Ground-state bootstrap of a loop of four Josephson junctions

Superconducting islands 1, 2 and 3 and the ground, 0, are joined by the junctions 1–0, 1–3 (area 0.5), 2–0 (area 0.5, two pairs at a time) and 2–3 (flux phase π/2). A junction of the default area, 1, has capacitance C and Josephson energy 0.5, in units of e²/2C. H = 4nᵀc⁻¹n + V, where c is the capacitance matrix in units of C, nⱼ = −i ∂/∂φⱼ counts Cooper pairs, with no cut-off, and
  V = −0.5 cos φ₁ − 0.25 cos(φ₁ − φ₃) − 0.25 cos 2φ₂ + 0.5 sin(φ₂ − φ₃).
Bound the ground energy E₀ on both sides.

Bounds, including derived ones, are rounded outwards (lower ones down, upper ones up). Gaps and growth factors come from the printed numbers.

Here c = [1.5, 0, −0.5; 0, 1.5, −1; −0.5, −1, 1.5], so the charging energy is (10n₁² + 8n₁n₂ + 12n₁n₃ + 16n₂² + 24n₂n₃ + 18n₃²)/3. The ground state is invariant under (φ₁, φ₂, φ₃) → (−φ₁, −φ₂ + π, −φ₃). For an angle θ, write i[H, θ] = 2κm with [θ, m] = i, and V′ = i[m, V]. The stationarity of m sin tθ is the recursion 2κt⟨m cos tθ m⟩ = ⟨V′ sin tθ⟩ − ½κt³⟨cos tθ⟩. For instance, at t = 1:
  θ = φ₁: κ = 10/3, m = n₁ + 0.4n₂ + 0.6n₃, V′ = 0.5 sin φ₁ + 0.1 sin(φ₁ − φ₃) + 0.2 sin 2φ₂ − 0.1 cos(φ₂ − φ₃)
    ⟨m cos θ m⟩ = (15 − 100⟨cos φ₁⟩ + 3⟨cos φ₃⟩ − 15⟨cos 2φ₁⟩ − 3⟨cos(2φ₁ − φ₃)⟩ − 6⟨cos(φ₁ + 2φ₂)⟩ − 3⟨sin(φ₁ + φ₂ − φ₃)⟩ − 3⟨sin(φ₁ − φ₂ + φ₃)⟩ + 6⟨cos(φ₁ − 2φ₂)⟩)/400
  θ = φ₁ − φ₃: κ = 16/3, m = 0.25n₁ − 0.5n₂ − 0.75n₃, V′ = 0.125 sin φ₁ + 0.25 sin(φ₁ − φ₃) − 0.25 sin 2φ₂ + 0.125 cos(φ₂ − φ₃)
    ⟨m cos θ m⟩ = (6 + 3⟨cos φ₃⟩ − 128⟨cos(φ₁ − φ₃)⟩ + 3⟨sin(φ₁ − φ₂)⟩ − 3⟨cos(2φ₁ − φ₃)⟩ − 6⟨cos(2φ₁ − 2φ₃)⟩ + 6⟨cos(φ₁ + 2φ₂ − φ₃)⟩ + 3⟨sin(φ₁ + φ₂ − 2φ₃)⟩ − 6⟨cos(φ₁ − 2φ₂ − φ₃)⟩)/512

For a real periodic F, H is the local energy ε = (H exp F)/exp F plus a positive form in the operators ∂ⱼ − ∂ⱼF. Take
  F = 0.14 cos φ₁ + 0.05 cos(φ₁ − φ₃) + 0.01 cos 2φ₂ − 0.14 sin(φ₂ − φ₃)
  ∂₁F = −0.14 sin φ₁ − 0.05 sin(φ₁ − φ₃)
  ∂₂F = −0.02 sin 2φ₂ − 0.14 cos(φ₂ − φ₃)
  ∂₃F = 0.05 sin(φ₁ − φ₃) + 0.14 cos(φ₂ − φ₃)
  ε = (−548 − 250 cos φ₁ − 70 cos φ₃ + 245 cos 2φ₁ + 125 cos(φ₁ − φ₃) − 70 sin(φ₁ − φ₂) − 275 cos 2φ₂ − 28 sin(φ₂ + φ₃) + 250 sin(φ₂ − φ₃) + 70 cos(2φ₁ − φ₃) + 28 cos(φ₁ + 2φ₂) + 98 sin(φ₁ + φ₂ − φ₃) + 98 sin(φ₁ − φ₂ + φ₃) − 28 cos(φ₁ − 2φ₂) + 50 cos(2φ₁ − 2φ₃) − 20 cos(φ₁ + 2φ₂ − φ₃) − 70 sin(φ₁ + φ₂ − 2φ₃) + 20 cos(φ₁ − 2φ₂ − φ₃) + 8 cos 4φ₂ − 28 sin(3φ₂ − φ₃) − 245 cos(2φ₂ − 2φ₃))/7500
A sum of squares proves ε ≥ −0.22, so E₀ ≥ −0.22.

At level L, an operator O combines products of up to L of V's exponentials, and of up to L − 1 with one nⱼ. Every state has ⟨O†O⟩ ≥ 0, and the ground state is stationary and has ⟨O†[H, O]⟩ ≥ 0 too. The least and greatest ⟨H⟩ that they allow bound E₀, by exactly checked semidefinite duals. The gap is from the lower bound to the best trial energy, relative to the energy gained from V, −E₀ ≈ 0.0817.

L | operators | lower, from ⟨O†O⟩ alone | lower | upper | gap | seconds
1 | 12 | −0.1705 | −0.0915 | none | 0.12 | 0.07
2 | 68 | −0.08204 | −0.0816620 | 4.8760 | 1.2×10⁻⁴ | 13

Trial states give E₀ ≤ −0.0387 (a product state) and E₀ ≤ −0.0816521 (all |nⱼ| ≤ 9). The bootstrap's upper bound can't pass about 1.5, the ground energy with n shifted by (1/3, −1/3, −1/3), whose commutators are the same. With constraints left out at level 2:

restriction | lower | distance from the best trial energy grows by
no exponential multiplies an nⱼ | −0.08240 | ×76
only multiples of one term's angle | −0.08176 | ×11
no new operator uses 2φ₂ | −0.08183 | ×18

The constraints bound other means too. The last two columns are uncertified.

mean of | certified at level 2, with ⟨H⟩ ≤ the trial energy | an optimum of ⟨O†O⟩ ≥ 0 at level 1 | product state
cos φ₁ | [0.14710, 0.14766] | 0.27 | 0.15
cos(φ₁ − φ₃) | [0.04689, 0.04706] | 0.14 | 0.00091
cos 2φ₂ | [0.01171, 0.01177] | 0.071 | 0.012
sin(φ₂ − φ₃) | [−0.14766, −0.14710] | −0.27 | 0 within 10⁻⁴

O = sin φ₁ + cos(φ₂ − φ₃) has zero mean, ⟨O[H, O]⟩ ≤ 3.333 and ⟨O²⟩ ≥ 0.986, so E₁ − E₀ ≤ 3.381 (diagonalization gives 3.338). Second-order perturbation theory gives −0.082324, which is provably too low.